Ground state of 10 particles with the Yukawa repulsion exp(−3r)/r in a hard-walled disc

10 identical classical particles are confined to the disc ρ ≤ 1 in 2 dimensions. Each of the 45 pairs adds v = exp(−3r)/r, with r the straight-line distance. Enclose the lowest energy E₀ over all configurations.

Bounds, including the cost of any other n, are rounded outwards (lower ones down, upper ones up). Gaps come from the printed bounds.

The tangent in r² at r = 1.49 gives v ≥ 0.028695 − 0.0094646r² (rounded outwards). All points lie in a ball of squared radius 1, so Σ_pairs r² ≤ 100, and E₀ ≥ 0.34. A regular 10-gon at ρ = 1 has the distances 0.618, 1.176, 1.618, 1.902, 2. Unrounded, they give v = 0.2534, 0.02501, 0.004818, 0.001748, 0.001239, so E₀ ≤ 2.856.

The best of 600 numerical descents (9 mirror lines), with its particles grouped by ρ, and with distances and energies from the unrounded positions:
particles | ρ | azimuths φ (°) | nearest r | Σv within
1 | 0 | – | 1 | 0
9 | 1 | 0 40 80 120 160 200 240 280 320 | 0.684 | 1.879351
Pairs between rows add 0.448084. The total, verified and rounded up, gives E₀ ≤ 2.32744.

Let K(x, x′) = Σ_m K_m(ρ, ρ′) cos m(φ − φ′). If each K_m is a positive semidefinite form in a few functions of ρ, then Σ_ij K, with i = j included, is a sum of squares. Subtracting it and sharing the one-body terms among the pairs gives E₀ ≥ 45 min [v − 2K(x, x′) + W(x) + W(x′)] with W = −K(x, x)/9. With functions adapted to the trial configuration above, a semidefinite program picks K at sampled positions, and the minimum is then bounded rigorously on small cells that cover all positions. Its dual, the relaxed optimum, is a pair distribution that no configuration need have. The table gives its (uncertified) particle count and mean ρ in zones cut midway between the rows above, omitting zones with under 0.01 and merging neighbours whose means nearly coincide. Gaps are relative to 10a|v′(a)| = 5.73, with a = 0.684 the median nearest distance.
functions for m = 0, 1, … | relaxed optimum | lower bound | gap | seconds
3 1 1 | 10 at 1 | 0.91 | 25% | 5.8
3 2 1 1 1 | 1 at ≈0, 9 at 1 | 1.949 | 6.6% | 6.9
4 3 2 2 2 1 1 1 | 1 at ≈0, 9 at 1 | 2.32684 | 0.010% | 6.7

A harmonic costs nothing on a thin ring where its own sum vanishes. On the trial's largest row, the unrounded angles give Σ_ij cos m(φ − φ′) = 0 for m = 1 to 7. Most of the best kernel's gap of 0.00060 is lost in passing from sampled positions to whole cells.

The number n of particles with ρ < 0.5 is 1 in the trial and 1 in the best kernel's relaxed optimum. Once n is fixed, pairs with two, one or no particles there can have separate minima. For n = 1 a new kernel gives 9 × 0.04416082 + 36 × 0.05359723 ≥ 2.32694. One more kernel is made for n = 0 and one for n = 2 to 10 together (21 s in all), and each n takes the best bound from any kernel, the earlier ones included:
n | E, at least
0 | 2.62350
1 | 2.32694
2 | 2.43452
3 | 2.64514
4 to 10 | 2.88150
Every ground state thus has n = 1, and any other n costs at least 0.1 more. In all, 2.32694 ≤ E₀ ≤ 2.32744, a gap of 0.0087% against the tangent's 35%.